Consistent marginals for the spin-1 XXZ bond-alternating chain with a field along x

Each cell n ∈ ℤ has spins aₙ and bₙ of length 1 (ħ = 1), and

H = Σₙ [aˣₙbˣₙ + aʸₙbʸₙ − 0.5 aᶻₙbᶻₙ + 2 (bˣₙaˣₙ₊₁ + bʸₙaʸₙ₊₁) − bᶻₙaᶻₙ₊₁ − 2 (aˣₙ + bˣₙ)].

Bound the ground-state energy per cell, e, by requiring a cluster's density matrix to look translation invariant.

Gaps and percentages come from the printed, rounded numbers, unless stated otherwise.

On the consecutive sites a₁, b₁, a₂, b₂ (written a₁…b₂), sharing each term equally among its copies gives

K = (1/2) (aˣ₁bˣ₁ + aʸ₁bʸ₁ + aˣ₂bˣ₂ + aʸ₂bʸ₂) − (1/4) (aᶻ₁bᶻ₁ + aᶻ₂bᶻ₂) + 2 (bˣ₁aˣ₂ + bʸ₁aʸ₂) − bᶻ₁aᶻ₂ − aˣ₁ − aˣ₂ − bˣ₁ − bˣ₂,

whose translates add up to H. The lowest of the 81 levels of K is −4.5380. So e ≥ −4.5380 (bounds are verified and rounded outwards). Averaged over translations, the true state has the same reduced density matrix (marginal) on a₁b₁ and a₂b₂, and minimizing ⟨K⟩ under that condition raises the bound to −3.7046. To see what matters, each row below requires one more operator to have the same mean on all its copies in the cluster. Each was picked for its gain and simplicity, from up to 13 tried at that step.

operator | copies' means in the previous optimal density matrix | e ≥ | part of the full gain so far
aˣₙ | 0.94, 0.04 | −4.2735 | 32%
bˣₙ | −0.64, 0.94 | −3.7122 | 99%

The multipliers of these conditions add terms that cancel between translates. Rounded, they give the certificate

K′ = 0.5 (aˣ₁bˣ₁ + aʸ₁bʸ₁) + 0.5 (aˣ₂bˣ₂ + aʸ₂bʸ₂) − 0.25 aᶻ₁bᶻ₁ − 0.25 aᶻ₂bᶻ₂ + 2 (bˣ₁aˣ₂ + bʸ₁aʸ₂) − bᶻ₁aᶻ₂ − 0.25 aˣ₁ − 1.75 aˣ₂ − 1.75 bˣ₁ − 0.25 bˣ₂.

The lowest of the 81 levels of K′ is −3.72341. So e ≥ −3.7235. The last row's −3.7122 uses the multipliers before rounding, and the full −3.7046 uses all the conditions, in separate certificates.

On a₁…a₃, equal shares give −3.8446, and equal marginals on a₁b₁a₂ and a₂b₂a₃ give −3.7008.

operator | copies' means in the previous optimal density matrix | e ≥ | part of the full gain so far | lost if only this row is dropped (from unrounded values)
aˣₙ | 0.74, −0.07, 0.10 | −3.7086 | 95% | 45%
bᶻₙaᶻₙ₊₁ | −0.091, −0.119 | −3.7079 | 95% | 1%
aᶻₙbᶻₙ | −0.073, −0.046 | −3.7071 | 96% | 0.3%
aʸₙbʸₙ | −0.882, −0.867 | −3.7064 | 96% | 0.6%
bˣₙaˣₙ₊₁ + bʸₙaʸₙ₊₁ | −0.878, −0.904 | −3.7046 | 97% | 2%
aˣₙbˣₙ + aʸₙbʸₙ | −0.858, −0.850 | −3.7034 | 98% | 0.8%

Rounded, the multipliers of these conditions give

K″ = 0.2 (aˣ₁bˣ₁ + aʸ₁bʸ₁) + 0.8 (aˣ₂bˣ₂ + aʸ₂bʸ₂) − 0.5 aᶻ₂bᶻ₂ + 1.4 (bˣ₁aˣ₂ + bʸ₁aʸ₂) + 0.6 (bˣ₂aˣ₃ + bʸ₂aʸ₃) − 0.7 bᶻ₁aᶻ₂ − 0.3 bᶻ₂aᶻ₃ − 0.1 aˣ₁ − 1.5 aˣ₂ − 0.4 aˣ₃ − bˣ₁ − bˣ₂ − 0.1 aʸ₁bʸ₁ + 0.1 aʸ₂bʸ₂.

The lowest of the 243 levels of K″ is −3.7090. So e ≥ −3.7090. The last row's −3.7034 uses the multipliers before rounding, and the full −3.7008 uses all the conditions, in separate certificates.

Matrix-product states of bond dimension χ give e ≤ −3.666 (χ = 2), −3.6993 (χ = 4) and −3.6995 (χ = 8 to 32). The best product state found has −3.6667, so the correlation energy is about 0.0328. The table's three lower bounds impose no condition, equal means for the terms of H, and equal marginals. The gap from the third to −3.6995 is given relative to the correlation energy.

best cluster tried of each length | states | no condition | terms of H | marginals | gap | time
a₁b₁a₂ | 27 | −3.825 | −3.728 | −3.725 | 78% | 0.02 s
a₁…b₂ | 81 | −4.5380 | −3.7122 | −3.7046 | 16% | 0.09 s
a₁…a₃ | 243 | −3.8446 | −3.7042 | −3.7008 | 4.0% | 2 s

Hence −3.7008 ≤ e ≤ −3.6995. The lower bound comes from the marginals on a₁…a₃, by a separate certificate that is not printed. On a₁…a₃, operators outside H close 72% of the gap left at −3.7042.

uncertified mean | optimum on 4 spins | on 5 | trial state
aˣₙbˣₙ + aʸₙbʸₙ | −0.853 | −0.841 | −0.836
aᶻₙbᶻₙ | −0.052 | −0.045 | −0.043
bˣₙaˣₙ₊₁ + bʸₙaʸₙ₊₁ | −0.890 | −0.879 | −0.876
bᶻₙaᶻₙ₊₁ | −0.094 | −0.087 | −0.086
aˣₙ | 0.298 | 0.304 | 0.305
bˣₙ | 0.298 | 0.302 | 0.305

The optimum has entropy under 0.01 bits on a₁…b₂ but 1.20 on a₁b₁, a drop that no translation-invariant state can have. On a₁…a₃ the drop is 0.088 bits.

With coefficient g on O = aˣₙ + bˣₙ, equal marginals within a₁…a₃ and freshly optimized trial states with χ ≤ 16 give:

g | e ≥ | e ≤ | product state | gap | ⟨O⟩ at the optimum | in the trial state
−0.5 | −3.219 | −3.170 | −3.042 | 38% | 0.077 | 0.118
−1 | −3.289 | −3.265 | −3.167 | 24% | 0.217 | 0.266
−2 | −3.7008 | −3.6995 | −3.6667 | 4.0% | 0.606 | 0.610
−3 | −4.500001 | −4.499999 | −4.500000 | too little correlation energy | 1.000 | 1.000
−4 | −5.771 | −5.744 | −5.667 | 35% | 1.554 | 1.574